Casimir bounds for a Heisenberg magnet on the infinite cubic lattice with pendant sites

Site i has spin sᵢ and spin vector Sᵢ (ħ = 1), for which its name also stands. Letters name the sites of a cell, subscripts give the cell's coordinates, and H is the sum of h over all translations. Enclose the ground-state energy per cell, e₀, for
  (a) h = 5a₀₀₀·a₁₀₀ + 5a₀₀₀·a₀₁₀ + 5a₀₀₀·a₀₀₁ + 3a₀₀₀·b₀₀₀, with all spins 3/2
  (b) h = a₀₀₀·a₁₀₀ + a₀₀₀·a₀₁₀ + a₀₀₀·a₀₀₁ + a₀₀₀·b₀₀₀, with spin 3/2 on site a; 1 on site b
  (c) h = 2a₀₀₀·a₁₀₀ + 2a₀₀₀·a₀₁₀ + 2a₀₀₀·a₀₀₁ + a₀₀₀·b₀₀₀, with all spins 1

(a) Giving each term its own lowest eigenvalue, e₀ ≥ −135/2. Larger blocks can do better, and the addition of angular momenta solves some of them. Translates of a term count as the same term.

If the spins of two groups of sites add up to p ≥ q, the scalar product of their spin vectors is at least −q(p + 1). Allowing stars (a site with some of its neighbours), write h as the sum of the left sides in
  (1/2)a₀₀₀·b₀₀₀ ≥ −(1/2)·(3/2)·(5/2) = −15/8
  (5/2)a₁₁₁·(a₁₁₀ + a₁₀₁ + a₀₁₁ + b₁₁₁ + a₂₁₁ + a₁₂₁ + a₁₁₂) ≥ −(5/2)·(3/2)·(23/2) = −345/8
The shared terms add up: 1/2 + 5/2 = 3 for a₀₀₀·b₀₀₀; (5/2)·2 = 5 for a₀₀₀·a₀₀₁, a₀₀₀·a₀₁₀, a₀₀₀·a₁₀₀. So e₀ ≥ −45. Allowing bipartite blocks (two groups with every bond between them) gains nothing.

For an upper bound, take the state, repeated under the translations (x, y, z) with x + y + z even, with
  a₀₀₀ᶻ = b₁₀₀ᶻ = −3/2, a₁₀₀ᶻ = b₀₀₀ᶻ = 3/2
A bond between separate factors of the state gives ⟨Sᵢᶻ⟩⟨Sⱼᶻ⟩. Two cells give e₀ ≤ [5·(−3/2)·(3/2) + 5·(−3/2)·(3/2) + 5·(−3/2)·(3/2) + 3·(−3/2)·(3/2) + 5·(3/2)·(−3/2) + 5·(3/2)·(−3/2) + 5·(3/2)·(−3/2) + 3·(3/2)·(−3/2)]/2 = −81/2 = −40.5.

Hence −45 ≤ e₀ ≤ −40.5, a gap of 11% of the trial energy's depth below the spectrum's mean (at 0).

(b) Term by term, e₀ ≥ −55/4.

Allowing stars, write h as the sum of the left sides in
  (1/2)a₀₀₀·b₀₀₀ ≥ −(1/2)·1·(5/2) = −5/4
  (1/2)a₁₁₁·(a₁₁₀ + a₁₀₁ + a₀₁₁ + b₁₁₁ + a₂₁₁ + a₁₂₁ + a₁₁₂) ≥ −(1/2)·(3/2)·11 = −33/4
Here 1/2 + 1/2 = 1 for a₀₀₀·b₀₀₀; (1/2)·2 = 1 for a₀₀₀·a₀₀₁, a₀₀₀·a₀₁₀, a₀₀₀·a₁₀₀. So e₀ ≥ −19/2 = −9.5. Allowing bipartite blocks gains nothing.

For an upper bound, take the state, repeated under the translations (x, y, z) with x + y + z even, with
  a₀₀₀ᶻ = 3/2, a₁₀₀ᶻ = −3/2, b₀₀₀ᶻ = −1, b₁₀₀ᶻ = 1
Two cells give e₀ ≤ [(3/2)·(−3/2) + (3/2)·(−3/2) + (3/2)·(−3/2) + (3/2)·(−1) + (−3/2)·(3/2) + (−3/2)·(3/2) + (−3/2)·(3/2) − 3/2]/2 = −33/4 = −8.25.

Hence −9.5 ≤ e₀ ≤ −8.25, a gap of 15% of the trial energy's depth below the spectrum's mean (at 0).

(c) Term by term, e₀ ≥ −14.

Allowing stars, write h as the sum of the left sides in
  a₁₁₁·(a₁₁₀ + a₁₀₁ + a₀₁₁ + b₁₁₁ + a₂₁₁ + a₁₂₁ + a₁₁₂) ≥ −1·8 = −8
Here 1·2 = 2 for a₀₀₀·a₀₀₁, a₀₀₀·a₀₁₀, a₀₀₀·a₁₀₀. So e₀ ≥ −8. Allowing bipartite blocks gains nothing.

For an upper bound, take the state, repeated under the translations (x, y, z) with x + y + z even, with
  a₀₀₀ᶻ = b₁₀₀ᶻ = 1, a₁₀₀ᶻ = b₀₀₀ᶻ = −1
Two cells give e₀ ≤ [2·(−1) + 2·(−1) + 2·(−1) − 1 + 2·(−1) + 2·(−1) + 2·(−1) − 1]/2 = −7.

Hence −8 ≤ e₀ ≤ −7, a gap of 14% of the trial energy's depth below the spectrum's mean (at 0).